A strict-correlation bound on the ground state of three electrons hopping on 10 sites of a body-centred cubic lattice

A finite lattice model has three spin-polarized electrons, at most one per site. With coordinates in units of 1/√3, the sites are A (3,2,0), B (2,1,1), C (0,3,1), D (2,3,1), E (3,0,2), F (1,2,2), G (3,2,2), H (2,1,3), J (2,3,3), K (3,2,4). The Coulomb pair energy 120/r is rounded to w = 120, 104, 73, 63, 60, 52, 48 at squared distances r² = 1, 4/3, 8/3, 11/3, 4, 16/3, 19/3. With n_i counting the particles on site i, the Hamiltonian is Ĥ = T + W, where W is the total repulsion and T hops with amplitude −t = −50 along the bonds AB, AD, BE, BF, BG, CF, DF, DG, EH, FH, FJ, GH, GJ, HK, JK. E₀ is its lowest eigenvalue.

Bounds are rounded outwards (lower ones down, upper ones up). Gaps come from the printed numbers.

The pair energies are
    B  C   D   E   F   G   H   J   K
A 120 63 120  73  73 104  63  63  52
B     73 104 120 120 120 104  73  63
C        104  48 120  63  60  73  48
D             63 120 120  73 104  63
E                 73 104 120  63  73
F                    104 120 120  73
G                        120 120 104
H                            104 120
J                                120

Upper bounds. Without hopping, the best configuration (list of occupied sites) is ACK, with repulsion 63 + 52 + 48 = 163, so E₀ ≤ 163. A trial vector from diagonalizing 120 states gives E₀ ≤ −44.70, with ⟨n⟩ = A 0.38, B 0.28, C 0.62, D 0.16, E 0.23, F 0.29, G 0.12, H 0.25, J 0.21, K 0.45 (rounding makes them total 2.99). Gaps are relative to the 207.70 that hopping gains.

Lower bounds. For any potential u, Ĥ = (T + Σ u_i n_i) + (W − Σ u_i n_i). The first part describes free fermions, and is at least the sum of its lowest filled levels, which are rounded down here. The second is classical, and is at least its minimum over the 120 configurations.
1. Take u = 0. The filled levels sum to −169.40 − 70.72 − 50.00 = −290.12. The classical minimum is 163, at ACK. So E₀ ≥ −127.12 (gap 40%).
2. Take the mean field of the trial occupations, Σ_{j≠i} w_ij ⟨n_j⟩, rounded and shifted: u = (29, 88, 0, 105, 45, 106, 121, 89, 84, 17). The filled levels sum to −86.35 − 21.93 − 13.91 = −122.19. The classical minimum is 230 − 234 = −4, at DEJ. So E₀ ≥ −126.19 (gap 39%).
3. Maximize over u, which is Kohn–Sham theory with the strictly correlated functional, and round: u = (9, 55, 1, 47, 20, 61, 66, 48, 35, 0). The filled levels sum to −124.26 − 48.55 − 23.21 = −196.02. The classical minimum is 186 − 58 = 128, at ACH (tied with 9 others). So E₀ ≥ −68.02 (gap 11%).

Before u is rounded, mixtures of the free ground states and of the classical minima share one density, A 0.37, B 0.25, C 0.57, D 0.20, E 0.26, F 0.30, G 0.13, H 0.25, J 0.23, K 0.44 (uncertified). The determinant of the filled levels is itself a trial state, with energy at most −41.2. The gap of 23.32 has two sources: the trial vector lies 2.82 above step 3's sum of levels and 20.50 above its classical minimum. Eight of the vector's likeliest configurations are
configuration | repulsion W | Σu | W − Σu above its minimum | probability
BCK | 73 + 63 + 48 = 184 | 56 | 0 | 0.083
ACK | 63 + 52 + 48 = 163 | 10 | 25 | 0.070
ACH | 63 + 63 + 60 = 186 | 58 | 0 | 0.064
BCH | 73 + 104 + 60 = 237 | 104 | 5 | 0.040
AFK | 73 + 52 + 73 = 198 | 70 | 0 | 0.038
BCJ | 73 + 73 + 73 = 219 | 91 | 0 | 0.037
ACJ | 63 + 63 + 73 = 199 | 45 | 26 | 0.034
BFK | 120 + 63 + 73 = 256 | 116 | 12 | 0.034

Changing the hopping, with u optimized anew and each gap relative to that hopping's gain:
t | E₀ ≥, with u = 0 | E₀ ≥, best u | E₀ ≤ | gap
2 | 151.3 | 162.169 | 162.330 | 24%
8 | 116.5 | 147.69 | 152.12 | 41%
20 | 46.9 | 91.50 | 107.30 | 28%
50 | −127.2 | −68.02 | −44.70 | 11%
80 | −301.2 | −236.00 | −211.18 | 6.6%
200 | −997.5 | −925.60 | −900.13 | 2.4%